A sum of squares for the Majorana–Hubbard model on an infinite decorated chain of four sites per cell

The γᵢ are Hermitian, with γᵢγⱼ + γⱼγᵢ = 2δᵢⱼ, and both fermion parities are allowed. A string is a Hermitian product such as iγ₁γ₂, and squares to 1. H is the sum of h over all shifts of the site numbers by multiples of 4. Enclose the ground-state energy per cell, e₀, for
  h = −iγ₁γ₄ + iγ₂γ₃ − 2iγ₃γ₄ − 2iγ₃γ₇ − 2γ₁γ₂γ₃γ₄ + γ₁γ₃γ₄γ₇

Bounds are rounded outwards (lower ones down, upper ones up). Unless stated otherwise, percentages come from the rounded numbers as printed.

Giving each term its own lowest eigenvalue, e₀ ≥ −9. The aim is to write the energy as a constant plus squares A†A, whose means cannot be negative. H is unchanged by shifts. Average the ground state over them, and write ≃ between operators that then have equal means. Take
  A₁ = 4 − 2iγ₃γ₇ + γ₁γ₃γ₄γ₇ + iγ₆γ₇ − 2iγ₇γ₈ − 2γ₅γ₆γ₇γ₈
    A₁² = 30 − 16iγ₃γ₇ + 8γ₁γ₃γ₄γ₇ + 8iγ₆γ₇ − 16iγ₇γ₈ − 16γ₅γ₆γ₇γ₈ − 4iγ₁γ₄ + 4iγ₅γ₈ − 8iγ₅γ₆ ≃ 30 − 16iγ₃γ₇ + 8γ₁γ₃γ₄γ₇ + 8iγ₂γ₃ − 16iγ₃γ₄ − 16γ₁γ₂γ₃γ₄ − 8iγ₁γ₂
  A₂ = 3iγ₃γ₄ − 2γ₁γ₂γ₃γ₄ + 2γ₁γ₃
    A₂†A₂ = 17 + 12iγ₁γ₂ − 12iγ₁γ₄
Let W = 3A₁² + 2A₂†A₂, and compare it with the energy term by term:
operator | coefficient in W | in 24h
iγ₁γ₄ | 2·(−12) = −24 | −24
iγ₂γ₃ | 3·8 = 24 | 24
iγ₃γ₄ | 3·(−16) = −48 | −48
iγ₃γ₇ | 3·(−16) = −48 | −48
γ₁γ₂γ₃γ₄ | 3·(−16) = −48 | −48
γ₁γ₃γ₄γ₇ | 3·8 = 24 | 24
iγ₁γ₂ | 3·(−8) + 2·12 = 0 | 0
1 | 3·30 + 2·17 = 124 | 0
So 24h ≃ W − 124. As ⟨W⟩ ≥ 0, e₀ ≥ −31/6 ≥ −5.1667.

For an upper bound, start from the uniform mixture with iγ₂γ₃ = −1, γ₁γ₂γ₃γ₄ = 1, repeated every four sites. With c = cos θ and s = sin θ, U = exp(iθG/2) has U†PU = cP + i·sPG if P anticommutes with G. Apply U, with all its repeats, in turn for
  G = iγ₂γ₄, c₁ = 21/29, s₁ = 20/29
  G = γ₃γ₅γ₆γ₈, c₂ = 40/41, s₂ = 9/41
Only products of the fixed strings have nonzero means in the starting state, so ⟨iγ₁γ₄⟩ = c₁ = 21/29, ⟨iγ₂γ₃⟩ = −c₁c₂² = −33600/48749, ⟨iγ₃γ₄⟩ = s₁c₂² = 32000/48749, ⟨iγ₃γ₇⟩ = c₂s₂ = 360/1681, ⟨γ₁γ₂γ₃γ₄⟩ = c₂² = 1600/1681, ⟨γ₁γ₃γ₄γ₇⟩ = c₁c₂s₂ = 7560/48749. This gives ⟨h⟩ = −21/29 − 33600/48749 − 2·(32000/48749) − 2·(360/1681) − 2·(1600/1681) + 7560/48749 ≤ −4.9030.

Hence −5.1667 ≤ e₀ ≤ −4.9030, a gap of 5.4% of the trial energy's depth below the spectrum's mean (at 0). A ring of 16 sites gives −4.958 (uncertified). Of the unrounded lower bound's slack in that ring, in shares rounded to add up, the squares in turn hold 94%, 6%.